The vorticity at which a superconducting ring nucleates in a non-uniform field

The linearized Ginzburg–Landau operator H = (−i∇ − A)² acts on the continuum ring 1/3 < r < 1, with ∂ψ/∂r = 0 at r = 1/3 and ∂ψ/∂r = 0 at r = 1. The field is B = −4 + 8r², in the hole too, so A_φ = −2r + 2r³. Which angular factor e^(imφ) has the lowest level E, and what is E?

Bounds are rounded outwards (lower ones down, upper ones up). Gaps come from the printed numbers.

The enclosed flux is Φ = −2r² + 2r⁴ quanta, and sector m has the potential (m − Φ)²/r². Since −0.5 ≤ Φ ≤ 0, any m < −1 or m > 0 has a higher potential everywhere than the nearer of those two, and can't be lowest. Put r = 1/3 + (2/3)x and call the radial function f(x). For f > 0 obeying the boundary conditions, a sector's lowest level lies within the range of Hf/f (Barta). When its numerator and denominator are expanded in x^j(1 − x)^(n − j), with n the larger degree, Hf/f is a weighted mean of the ratios of their coefficients. Numerical solutions suggest separating the sectors at 0.8.

m = 0: Hf = [−(6561 + 13122x)f″ − 13122f′ + (1024 + 5120x + 5376x² − 8192x³ − 14080x⁴ + 1536x⁵ + 7168x⁶ + 2048x⁷)f]/(2916 + 5832x), with f′(1) = 0 and f′(0) = 0.
  f = 1, f′ = 0,
  Hf/f = (256 + 1280x + 1344x² − 2048x³ − 3520x⁴ + 384x⁵ + 1792x⁶ + 512x⁷)/(729 + 1458x).
The ratios are 256/729 ≈ 0.35, 3072/6561 ≈ 0.47, 14400/24057 ≈ 0.60, 32832/47385 ≈ 0.69, 36288/54675 ≈ 0.66, 15552/37179 ≈ 0.42, 0/13851 ≈ 0.00, 0/2187 ≈ 0.00, all below 0.8.

m = −1: Hf = [−(6561 + 26244x + 26244x²)f″ − (13122 + 26244x)f′ + (16900 − 29120x + 64x² + 44032x³ − 9728x⁴ − 26624x⁵ + 10240x⁶ + 16384x⁷ + 4096x⁸)f]/(2916 + 11664x + 11664x²).
  f = 10 + 10x² − 25x³ + 32x⁴ − 25x⁵ + 11x⁶ − 2x⁷, f′ = 20x − 75x² + 128x³ − 125x⁴ + 66x⁵ − 14x⁶,
  Hf/f = (18890 − 47185x + 760603x² − 1422646x³ + 166176x⁴ + 3122596x⁵ − 4092076x⁶ + 1883008x⁷ − 272096x⁸ − 108352x⁹ + 214784x¹⁰ − 53760x¹¹ − 56320x¹² + 28672x¹³ + 6144x¹⁴ − 4096x¹⁵)/(14580 + 58320x + 72900x² + 21870x³ − 40824x⁴ + 4374x⁵ + 56862x⁶ − 84564x⁷ + 52488x⁸ − 11664x⁹).
The ratios are 18890/14580 ≈ 1.30, 236165/277020 ≈ 0.85, 2083463/2420280 ≈ 0.86, 12766308/12910590 ≈ 0.99, 51030968/47037996 ≈ 1.08, 138082839/124010190 ≈ 1.11, 267202669/244519722 ≈ 1.09, 387537070/367493274 ≈ 1.05, 435104178/424869948 ≈ 1.02, 383013027/378234360 ≈ 1.01, 261787761/257386572 ≈ 1.02, 134837784/131583042 ≈ 1.02, 50000652/48956724 ≈ 1.02, 12533697/12525678 ≈ 1.00, 1926747/1972674 ≈ 0.98, 144342/144342 ≈ 1.00, all above 0.8.

So the ground state has m = 0. Polynomials fitted to flatten Hf/f about the numerical energies, checked exactly, for it and for m = −1, which lies about 0.671 higher:
degree | E ≥ | E ≤ | m = −1 level ≥ | ≤ | E's gap/splitting | seconds
3 | 0.12 | 0.50 | −0.2 | 3.8 | 0.57 | 0.01
4 | 0.28 | 0.44 | 0.2 | 2.0 | 0.24 | 0.02
6 | 0.3453 | 0.3545 | 0.90 | 1.15 | 0.014 | 0.02
8 | 0.349847 | 0.349922 | 1.006 | 1.037 | 1.1e-4 | 0.02
11 | 0.3498843 | 0.3498868 | 1.0202 | 1.0213 | 3.7e-6 | 0.03

The candidate sectors' lowest levels are about 1.021 (m = −1) and 0.350 (m = 0).

The lowest sector as B is scaled:
factor | m | lower | upper
0.3 | 0 | 0.0315 | 0.0316
0.55 | 0 | 0.1061 | 0.1062
0.85 | 0 | 0.2530 | 0.2531
1 | 0 | 0.3498 | 0.3499
1.1 | 0 | 0.4230 | 0.4231